Lower bounds from smaller clusters, for a biexciton with hole mass 10 and electron masses 1.5 and 1

Four point charges move in continuous three-dimensional space, with H = Σ pᵢ²/2mᵢ + Σᵢ<ⱼ qᵢqⱼ/rᵢⱼ and ħ = 1. Particles 1 to 4 have charges +1, +1, −1, −1 and masses 10, 10, 1.5, 1. E is the bottom of the spectrum, at zero total momentum, with identical particles symmetric in space. Labels such as 13 name groups of particles. Bound E by splitting H.

Bounds are rounded outwards (lower ones down, upper ones up), with the hydrogen molecules' inverse masses rounded down. Gaps, and percentages of them, come from the printed numbers.

If H is split into pieces, E is at least the sum of their ground energies. An attraction −g/r with kinetic energy νk²/2, where the momentum k is conjugate to the separation, has the ground energy −g²/(2ν). An isolated pair has ν = 1/mᵢ + 1/mⱼ:
attracting pairs | g | ν | energy alone
13, 23 | 1 | 23/30 | −15/23
14, 24 | 1 | 1.1 | −5/11

Drop the repulsions (12, 34) and divide each particle's kinetic energy equally among its attractions. Rounded down, the pairs get ν₁₃ = ν₂₃ = 0.3833; ν₁₄ = ν₂₄ = 0.55, so E ≥ −½[2 × 1/0.3833 + 2 × 1/0.55] ≥ −4.4272. Better, particle 1 gives all to 13; 2 gives all to 23; 3 gives 0.5 to 13 and 0.5 to 23; 4 gives 0.5 to 14 and 0.5 to 24. Then ν₁₃ = ν₂₃ = 13/30; ν₁₄ = ν₂₄ = 0.5, and E ≥ −½[2 × 1/(13/30) + 2 × 1/0.5] ≥ −4.3077.

At zero total momentum p₁ can be eliminated, and any combination Σcₙpₙ with cⱼ − cᵢ = 1 (and c₁ = 0) is conjugate to the separation of i and j. A semidefinite program picks
k₁₃ = 0.35p₂ + p₃ + 0.21p₄, ν₁₃ = 0.525
k₁₄ = 0.22p₂ + 0.13p₃ + p₄, ν₁₄ = 0.661
k₂₃ = −0.35p₂ + 0.65p₃ − 0.15p₄, ν₂₃ = 0.525
k₂₄ = −0.22p₂ − 0.09p₃ + 0.78p₄, ν₂₄ = 0.661
To three decimals, Σνk² is 0.193p₂² + 0.763p₃² + 1.098p₄² + 0.193p₂·p₃ + 0.196p₂·p₄ + 0.197p₃·p₄, and twice the kinetic energy is 0.2p₂² + 0.767p₃² + 1.1p₄² + 0.2p₂·p₃ + 0.2p₂·p₄ + 0.2p₃·p₄. Unrounded, the latter minus the former is positive semidefinite. So E ≥ −½[2 × 1/0.525 + 2 × 1/0.661] ≥ −3.4177.

A triple can also keep part of a repulsion. Each takes a positive part of the kinetic form, which fixes its three ν (rounded here, with their shares of the isolated values; the rest of each is spent in triples that lack that pair). Its energy is at least inf (hφ)/φ for its Hamiltonian h and any φ > 0 (Barta). Here log φ is a polynomial of 255 terms in compactified distances, and Bernstein expansions verify the infimum. With optimized shares:
134 (and likewise 234): potential −0.42/r₁₃ − 0.49/r₁₄ + 0.5/r₃₄, with ν₁₃ = 0.2625 (34%), ν₁₄ = 0.3537 (32%), ν₃₄ = 0.1784 (11%). Its pair 14 alone would have −0.3394, and the triple is above −0.34418.
123: potential −0.58/r₁₃ − 0.58/r₂₃ + 0.62/r₁₂, with ν₁₃ = 0.4424 (58%), ν₂₃ = 0.4424 (58%), ν₁₂ = 0.0072 (3.6%). Its pair 13 alone would have −0.3802, and the triple is above −0.42163.
124: potential −0.51/r₁₄ − 0.51/r₂₄ + 0.38/r₁₂, with ν₁₄ = 0.6120 (56%), ν₂₄ = 0.6120 (56%), ν₁₂ = 0.0038 (1.9%). Its pair 14 alone would have −0.2125, and the triple is above −0.31254.
So E ≥ −2 × 0.34418 − 0.42163 − 0.31254 ≥ −1.4226.

Alternatively, keep all six forces. At each distance R of its nuclei, a hydrogen molecule's electrons lie above the clamped curve W(R), which includes 1/R and is bounded below separately. Let −ε(s) be the resulting lower bound on the nuclear motion sk²/2 + W, so that ε(0) = 1.1746. Let 3 and 4 play the molecule's electrons, with an inverse mass of at least a = 0.6666, and keep only the relative motion of 1 and 2, whose inverse masses, rounded down, add up to ν = 0.2. Scaling gives s = ν/a ≥ 0.3, and E ≥ −ε/a = −1.0424/0.6666 ≥ −1.5638. Better, give a share θ of the whole potential to this molecule, with a = 0.6666, and the rest to a second, of opposite charges, in which 1 and 2 play the electrons, with inverse mass b = 0.08666. What is left lets the nuclei vibrate with s = (0.2 − 2b)/a ≥ 0.04 and (1.6666 − 2a)/b ≥ 3.8. So E ≥ −1.1181θ²/a − 1.0118(1 − θ)²/b, whose maximum, near θ = 0.874, is at least −1.4667. The value ε = 1.0118 isn't set by the well, but is all that is proved about W beyond R = 170.

From above, 200 correlated Gaussians give E ≤ −1.1849, in ball arithmetic. Relative to that energy:
pieces | E ≥ | gap | seconds
pairs, equal shares | −4.4272 | 274% | –
pairs, tuned shares | −4.3077 | 264% | –
pairs, mixed momenta | −3.4177 | 188% | 0.02
triples | −1.4226 | 20% | 46
one hydrogen molecule | −1.5638 | 32% | –
two hydrogen molecules | −1.4667 | 24% | –
Thus −1.4226 ≤ E ≤ −1.1849, from the row for triples. Triples close 89% of the gap that pairs leave.

The rest is uncertified. The triples' own trial energies add up to −1.4099, so up to about 5.3% of their gap comes from bounding them, and the rest from the splitting. With the repulsions dropped, the best triples would give about −3.25. In the Gaussian state the repulsion is 0.614 (12) and 0.534 (34), or 51% of the pairs' gap of 2.2328. Each triple's mean in that state exceeds its bound. The last column is the loss, relative to |E|, of the best splitting without that triple and its copies.
triple | mean | excess, over all copies | loss without it
134 (×2) | −0.25950 | 0.16936 | 42%
123 | −0.39120 | 0.03043 | 46%
124 | −0.27480 | 0.03774 | 23%

The relaxations' optimal ⟨1/r⟩, beside the Gaussian state's:
pairs | coupling | pairs' optimum | triples' optimum | Gaussians
12 | +1 | dropped | 0.56 | 0.614
13, 23 | −1 | 1.90 | 1.0 | 1.00
14, 24 | −1 | 1.51 | 0.82 | 0.758
34 | +1 | dropped | 0.30 | 0.534